Bounds on the magnetization curve of the spin-1/2 Heisenberg antiferromagnet on a partly diamond-decorated martini lattice, J = (1/8, 1/8, 1/8, 1)

Spins 1/2 sit on the infinite martini lattice with each bond of one kind replaced by a bonded pair of sites, each joined to both its ends. Its 2D cell has ten sites (A, B1 to B3, C1 to C6), and C1(1,0) is C1 shifted by (1,0) cells. Each cell's 18 bonds form four symmetry classes:
class 1, J₁ = 1/8: B1–B2, B1–B3, B2–B3 (original bonds, making triangles)
class 2, J₂ = 1/8: B1–C4, B1–C5, B2–C1, B2–C3, B3–C2, B3–C6 (making three-site paths)
class 3, J₃ = 1/8: A–C1(1,0), A–C2, A–C3(1,0), A–C4(0,1), A–C5(0,1), A–C6 (making six-arm stars)
class 4, J₄ = 1: C1–C3, C2–C6, C4–C5 (making dimers)
H = Σ J Sᵢ·Sⱼ − h Σ Sᶻᵢ counts each bond once, with ħ = 1. Bound the ground-state energy per site e at every h ≥ 0, and the field h* at which all spins become polarized.

Decimal bounds are rounded outwards (lower ones down, upper ones up), the cone's coefficient of sin²θ up and its highest h down. Nonzero gaps and the trial energy's size come from the rounded bounds.

Let c₁, c₂, c₃, c₄ be the mean of ⟨S·S⟩ over each class, and m that of ⟨Sᶻ⟩, which by site letter is m = (1/10)m(A) + (3/10)m(B) + (3/5)m(C). Then e = (3/80)c₁ + (3/40)c₂ + (3/40)c₃ + (3/10)c₄ − hm. A piece with total spin T has Tᶻ ≤ T, so any rising line under its levels, plotted against T, is an operator inequality in Tᶻ. Averaged over the piece's symmetry copies, it holds for these means in any state. S₁, S₂, … are a piece's spins as listed, and a sum of spins shares its letter with its quantum number.

The bond B1–B2 has levels −3/4, 1/4 at T = 0, 1, so c₁ ≥ max[−3/4, 2m(B) − 3/4].
The bond B1–C4 likewise gives c₂ ≥ max[−3/4, m(B) + m(C) − 3/4].
The bond A–C1(1,0) likewise gives c₃ ≥ max[−3/4, m(A) + m(C) − 3/4].
The bond C1–C3 likewise gives c₄ ≥ max[−3/4, 2m(C) − 3/4].
(a) On the triangle {C1, C3, A(−1,0)}, T = S₁+S₂+S₃ gives S₁·S₂ + S₁·S₃ + S₂·S₃ = (1/2)T(T+1) − 9/8. Its lowest level for each T is −3/4, 3/4 at T = 1/2, 3/2, and Tᶻ averages to m(A) + 2m(C). So
  2c₃ + c₄ ≥ max[−3/4, (3/2)m(A) + 3m(C) − 3/2].
(b) The triangle {B2, C1, C3} has the levels of (a), and Tᶻ averages to m(B) + 2m(C). So
  2c₂ + c₄ ≥ max[−3/4, (3/2)m(B) + 3m(C) − 3/2].
(c) The triangle {B1, B2, B3} has the levels of (a), and Tᶻ averages to 3m(B). So
  3c₁ ≥ max[−3/4, (9/2)m(B) − 3/2].

Minimizing e under these, with c₁ ≤ 1/4, c₂ ≤ 1/4, c₃ ≤ 1/4, c₄ ≤ 1/4, |m(A)| ≤ 1/2, |m(B)| ≤ 1/2 and |m(C)| ≤ 1/2, gives a broken line:
h | optimal c₁, c₂, c₃, c₄ | optimal m(A), m(B), m(C) | e ≥
0 to 3/16 | −1/4, 0, 0, −3/4 | 1/2, 1/6, 0 | −15/64 − (1/10)h
3/16 to 9/8 | 1/4, 0, 0, −3/4 | 1/2, 1/2, 0 | −69/320 − (1/5)h
above 9/8 | 1/4, 1/4, 1/4, 1/4 | 1/2, 1/2, 1/2 | 39/320 − (1/2)h
As e is concave in h, and its slope is at least −1/2, only the corners need proof, each by a positive combination of the inequalities:
  h = 0: e = (9/40)c₄ + (3/80)(2c₃ + c₄) + (3/80)(2c₂ + c₄) + (3/80)c₁ ≥ −27/160 − 9/320 − 9/320 − 3/320 = −15/64
  h = 3/16: e = (3/160)(−m(A)) + (27/160)c₄ + (9/160)(c₄ − 2m(C)) + (3/80)(2c₃ + c₄) + (3/80)(2c₂ + c₄) + (3/160)(2c₁ − 3m(B)) ≥ −3/320 − 81/640 − 27/640 − 9/320 − 9/320 − 3/160 = −81/320
  h = 9/8: e = (9/160)(−m(A)) + (33/160)(−m(B)) + (3/80)(c₁ − 2m(B)) + (9/40)(c₄ − 2m(C)) + (3/160)(4c₃ + 2c₄ − 3m(A) − 6m(C)) + (3/160)(4c₂ + 2c₄ − 3m(B) − 6m(C)) ≥ −9/320 − 33/320 − 9/320 − 27/160 − 9/160 − 9/160 = −141/320

Trial states give upper bounds. In the cone state the spins have azimuth 0° at A, 105° at B1, 225° at B2, 345° at B3, 120° at C1, 105° at C2, 315° at C3, 0° at C4, 195° at C5, 270° at C6, advancing by 150° and 270° per cell along the axes, and one polar angle θ. So e ≤ −0.0819 sin²θ + (39/320) cos²θ − (1/2)h cos θ, which is least at cos θ ≈ 1.227 h, up to 1.
State 1 has each class-4 bond at its lowest level with T = Tᶻ = 0, and the other spins up: c₁ = 1/4, c₂ = 0, c₃ = 0, c₄ = −3/4 and m = 1/5, so e ≤ −69/320 − (1/5)h.
State 2 has all spins up: c₁ = 1/4, c₂ = 1/4, c₃ = 1/4, c₄ = 1/4 and m = 1/2, so e ≤ 39/320 − (1/2)h.

The pieces are added one at a time below. Gaps are relative to 0.215, the size of the trial energy at h = 0. The last column is what the inequalities allow once e is at most the trial energy, before that is rounded.
h | e ≥ from bonds | with (a) | with (b) | with (c) | e ≤ | gap | m over its saturated value
0 | −0.366 | −0.310 | −0.254 | −0.235 | −0.215 (state 1) | 9.3% | ≤ 0.40
0.2 | −0.366 | −0.320 | −0.264 | −0.256 | −0.255 (state 1) | 0% (both are −409/1600) | 2/5
0.4 | −0.366 | −0.330 | −0.296 | −0.296 | −0.295 (state 1) | 0% (both are −473/1600) | 2/5
0.6 | −0.381 | −0.355 | −0.336 | −0.336 | −0.335 (state 1) | 0% (both are −537/1600) | 2/5
0.8 | −0.414 | −0.395 | −0.376 | −0.376 | −0.375 (state 1) | 0% (both are −601/1600) | 2/5
1 | −0.454 | −0.435 | −0.416 | −0.416 | −0.415 (state 1) | 0% (both are −133/320) | 2/5

For 3/16 < h < 9/8 the lower bound meets state 1, which proves a magnetization plateau at m = 1/5, or 2/5 of saturation. Above h = 9/8 the lower bound equals the polarized state's energy, so h* ≤ 9/8 = 1.125. The cone is lower than that state up to h = 0.815. Small tilts εu, with u = 0, 0, 0, 0, 0, 0, 0, 1, −1, 0 on A, B1, B2, B3, C1, C2, C3, C4, C5, C6, do better. As Σ(uᵢ − uⱼ)² is 0, 2, 2 and 4 by class, they change a cell's energy by ε²/2 times hΣSᵢuᵢ² − ΣJSᵢSⱼ(uᵢ − uⱼ)² = h − 9/8, which is negative for h < 9/8. So h* = 9/8 exactly.